Local energies of the spin-½ XY chain with a field along z

Each site n ∈ ℤ has a spin Sₙ of length ½ (ħ = 1), and

H = Σₙ [−SˣₙSˣₙ₊₁ − 0.75 (SʸₙSʸₙ₊₁ + Sᶻₙ)].

Bound the ground-state energy per site, e, by Barta's inequality with Jastrow functions.

Bounds are rounded outwards (lower ones down, upper ones and ⟨H⟩ up). Gaps come from the printed bounds.

No off-diagonal element in the z basis is positive. The ground state is then nonnegative, so for any ψ > 0, e is an average of the local energy Hψ/ψ per site over configurations, and at least its minimum.

For ψ = 1 the local energy is −0.4375 on the repeated pattern ↑, 0.3125 on ↓, −0.1875 on ↑↓↓ and −0.25 on ↑↑↓↓, and a search of all patterns finds nothing lower than −0.4375.

For ψ = Πₙ u^(Sᶻₙ) v^(2 SᶻₙSᶻₙ₊₁), lowering Sᶻₙ and lowering Sᶻₙ₊₁ multiplies ψ by u⁻² v^(−2Sᶻₙ₋₁ − 2Sᶻₙ₊₂); lowering Sᶻₙ and raising Sᶻₙ₊₁, by v^(−2Sᶻₙ₋₁ + 2Sᶻₙ₊₂) (with the values before the move).

pattern | local energy | at u = 5/2, v = 4/5
↑ | −0.375 − 0.0625u⁻²v⁻² | −0.3906
↓ | 0.375 − 0.0625u²v⁻² | −0.2354
↑↓ | −0.4375v² | −0.2800
↑↑↓ | −5/12 − (1/48)u⁻²v² | −0.4188
↑↑↑↓ | −0.40625 − 0.03125u⁻² | −0.4113
↑↑↓↓ | −(1/64)(u⁻²v² + u²v²) − 0.21875v⁻² | −0.4059

Each piece of the local energy depends on at most four consecutive spins, so a configuration is a path through overlapping words, and the lowest is a cycle. The table shows a few, including the lowest from a search of them all, the pattern ↑↑↓, so e ≥ −0.4188.

A matrix-product state of bond dimension 32 gives e ≤ −0.3949. Each row below optimizes one factor for every product of z components of its type. The factors printed above were simplified, so a row of the same type can do better. A gap is the distance to −0.3949 as a fraction of |e| ≈ 0.3949.

products | factors | e ≥ | gap | some lowest patterns | ⟨H⟩ in ψ | time
one site | 1 | −0.4375 | 11% | ↑, ↑↓ | −0.24999 | 0.01 s
pairs, distance ≤ 1 | 2 | −0.4184 | 6.0% | ↓, ↑↑↓, ↑↑↓↓ | −0.3924 | 0.01 s
pairs, distance ≤ 2 | 3 | −0.410 | 3.8% | ↓, ↑↑↓, ↑↑↑↓ | −0.3911 | 0.01 s
pairs, distance ≤ 3 | 4 | −0.406 | 2.8% | ↓, ↑↑↑↓, ↑↑↑↑↓ | −0.3922 | 0.01 s
pairs, distance ≤ 4 | 5 | −0.406 | 2.8% | ↓, ↑↑↑↓, ↑↑↑↑↓ | −0.3921 | 0.02 s
pairs, distance ≤ 5 | 6 | −0.4039 | 2.3% | ↑↑↓, ↑↑↑↑↓, ↑↑↑↑↑↓ | −0.3929 | 0.04 s
pairs, distance ≤ 6 | 7 | −0.4034 | 2.2% | ↑↑↑↑↓, ↑↑↑↑↑↓, ↑↑↑↓↑↓ | not computed | 0.1 s
degree ≤ 4, distance ≤ 4 | 15 | −0.3998 | 1.2% | ↓, ↑↓↓, ↑↑↑↑↓ | −0.3928 | 0.08 s
degree ≤ 4, distance ≤ 5 | 26 | −0.3977 | 0.71% | ↑↑↑↑↑↓, ↑↑↑↓↓↓, ↑↑↑↑↑↑↓ | −0.39429 | 0.3 s

So local energies and that state give −0.3977 ≤ e ≤ −0.3949. The lower bound comes from the optimized factors of the row “degree ≤ 4, distance ≤ 5”, by a separate certificate that is not printed. For comparison, locally translation-invariant density matrices on seven spins give e ≥ −0.39731 (0.5 s). Altogether, with those density matrices, −0.39731 ≤ e ≤ −0.3949.